Stretching zero-point energy of hexafluoroacetone

Consider the 9 bonds of hexafluoroacetone (SMILES O=C(C(F)(F)F)C(F)(F)F), leaving out all other motion: 1 is C–F (1.337 Å, a = 2.11 Å⁻¹); 2 is C–C (1.554 Å, a = 1.87 Å⁻¹); 3 is C–O (1.193 Å, a = 2.22 Å⁻¹); 4 is C–C (1.554 Å, a = 1.87 Å⁻¹); 5 is C–F (1.337 Å, a = 2.12 Å⁻¹); 6 is C–F (1.325 Å, a = 2.14 Å⁻¹); 7 is C–F (1.338 Å, a = 2.11 Å⁻¹); 8 is C–F (1.337 Å, a = 2.12 Å⁻¹); 9 is C–F (1.326 Å, a = 2.13 Å⁻¹). With Δrᵢ a bond's extension and aᵢ its Morse parameter, let xᵢ = aᵢΔrᵢ ∈ ℝ, pᵢ = −i∂/∂xᵢ and yᵢ = 1 − exp(−xᵢ). Wilson's kinetic matrix and B3LYP/def2-SVP force constants, rounded and without couplings under 0.4%, give symmetric matrices g and f. In cm⁻¹, H = p·gp + y·fy, with

p·gp = 10.2(p₁² + p₇²) + 9.82(p₂² + p₄²) + 12.1p₃² + 10.3(p₅² + p₈²) + 10.5p₆² + 10.4p₉² − 3.9(p₁p₂ + p₂p₉ + p₄p₆) − 4(p₁p₈ + p₅p₇) − 4.1(p₁p₉ + p₅p₆ + p₈p₉) − 6.1(p₂p₃ + p₃p₄) − 4.4p₂p₄ − 3.7(p₂p₈ + p₄p₅) − 3.8p₄p₇ − 4.2p₆p₇,
y·fy = 36800y₁² + 27800(y₂² + y₄²) + 76300y₃² + 36400(y₅² + y₈²) + 37800y₆² + 36600y₇² + 38100y₉² + 3600y₁y₂ + 1300(y₁y₃ + y₃y₇) + 480y₁y₄ + 930y₁y₅ + 350(y₁y₇ + y₅y₉) + 9500(y₁y₈ + y₅y₆ + y₅y₇ + y₈y₉) + 9400y₁y₉ + 7500(y₂y₃ + y₃y₄) + 2900y₂y₄ + 310y₂y₅ + 520y₂y₇ + 3900(y₂y₈ + y₄y₅) + 3400y₂y₉ + 1200(y₃y₅ + y₃y₈) + 880(y₃y₆ + y₃y₉) + 3300y₄y₆ + 3700y₄y₇ + 320y₄y₈ + 9300y₆y₇ + 360y₆y₈ + 780y₆y₉ + 890y₇y₈.

Bound its lowest eigenvalue E. All claims are about this model, not about experiment.

Bounds, including any figure marked "at least", are rounded outwards (lower ones down, upper ones up); within lower bounds, ε and d·η/2 are rounded up. The percentages below come from the printed numbers.

Uncoupled, each bond would be a Morse oscillator with energy √(gᵢᵢfᵢᵢ) − gᵢᵢ/4, in all 610.116 + 520.035 + 957.824 + 520.035 + 609.732 + 627.375 + 608.449 + 609.732 + 626.876 = 5690.174. Since |2gᵢⱼpᵢpⱼ| ≤ ε(gᵢᵢpᵢ² + gⱼⱼpⱼ²) for ε = |gᵢⱼ|/√(gᵢᵢgⱼⱼ), and likewise for f, paying for the cross terms leaves the shares (0.409, −0.077, 0.44, −0.072, 0.422, 0.406, 0.411, 0.421, 0.408) of the gᵢᵢ and (0.648, 0.679, 0.768, 0.68, 0.643, 0.669, 0.645, 0.644, 0.668) of the fᵢᵢ. With a share that is negative, this way of separating the bonds gives no useful bound.

Completing a square with any vector field F(x) gives p·gp ≥ div F − F·g⁻¹F. Take F = N(y − η) for a matrix N with diagonal d, so that div F = Σdᵢ(1 − yᵢ), and put η = f⁻¹d/2. What remains is a quadratic form, and

E ≥ tr N − d·η/2 whenever f − Nᵀg⁻¹N ⪰ 0.

For N = diag(417.9, 196.7, 624.4, 197.7, 424.2, 427.8, 418.2, 423.1, 427.6) that matrix has the pivots 15000, 21000, 30700, 20600, 13200, 12600, 9800, 8870, 2.09, and E ≥ 3557.6 − 7.10. The choice N = √(gf) makes the matrix vanish. Its trace is half the sum of the harmonic frequencies 654.5, 895.7, 1161.8, 1233.0, 1240.6, 1255.9, 1276.2, 1287.7, 1924.1, which before their rounding is at least 5464.69. It has d = (588.67, 477.80, 943.51, 478.15, 588.70, 606.36, 586.95, 588.65, 605.91) and η = (0.00591, 0.00629, 0.00530, 0.00630, 0.00596, 0.00612, 0.00591, 0.00597, 0.00605), whose unrounded values give d·η/2 ≤ 16.19.

From above, take the product of exp(−bᵢ(1 − mᵢ)xᵢ + bᵢyᵢ), with b = (60.07, 53.21, 79.41, 53.21, 59.45, 60, 59.9, 59.45, 60.53) and means ⟨y⟩ = m = (0.00614, 0.00701, 0.00533, 0.00701, 0.00618, 0.00634, 0.00614, 0.00619, 0.00626). Its energy is 2839.16 (kinetic) + 2838.96 (variances) + 17.74 (m·fm). Ritz's method multiplies it by polynomials in y. Each distance below is to the best opposite bound, 5448.50 or 5450.7, relative to the anharmonic correction 16.19.

method | bound | distance | time
N diagonal | ≥ 3550.50 | 11700% | 40 ms
N on bonds that meet (39 entries) | ≥ 5390.7 | 371% | 90 ms
N full (81 entries) | ≥ 5448.50 | 14% | 60 ms
degree 0 (1 function) | ≤ 5695.9 | 1530% | 60 ms
degree 2 (55 functions) | ≤ 5489.4 | 253% | 100 ms
degree 4 (715 functions) | ≤ 5456.5 | 49% | 200 ms
degree 6 (5005 functions) | ≤ 5450.7 | 14% | 700 ms

So 5448.50 ≤ E ≤ 5450.7 for hexafluoroacetone, and the uncoupled value is too high by at least 230.

Forcing some entries of N to zero, and maximizing its trace again, shows what the 5 kinds of pair with the largest |NᵢⱼNⱼᵢ| are worth; the loss is the fall in the lower bound. Couplings are relative to the geometric mean of the diagonal, and the correlation of the y's is the Ritz state's.

pairs | bonds | in g | in f | correlation | loss
(2,3) | C–C, C–O | −0.280 | 0.081 | −0.177 | 150
(3,4) | C–O, C–C | −0.280 | 0.081 | −0.177 | 150
(2,4) | C–C, C–C | −0.224 | 0.052 | −0.162 | 110
(4,6) | C–C, C–F | −0.192 | 0.051 | −0.125 | 93
(2,9) | C–C, C–F | −0.193 | 0.052 | −0.126 | 93

Gaps and ratios use the printed bounds unless stated. Intermediate decimals and uncertified values are each rounded from full precision. The final lower bound is that of the full N, kept to eight decimals.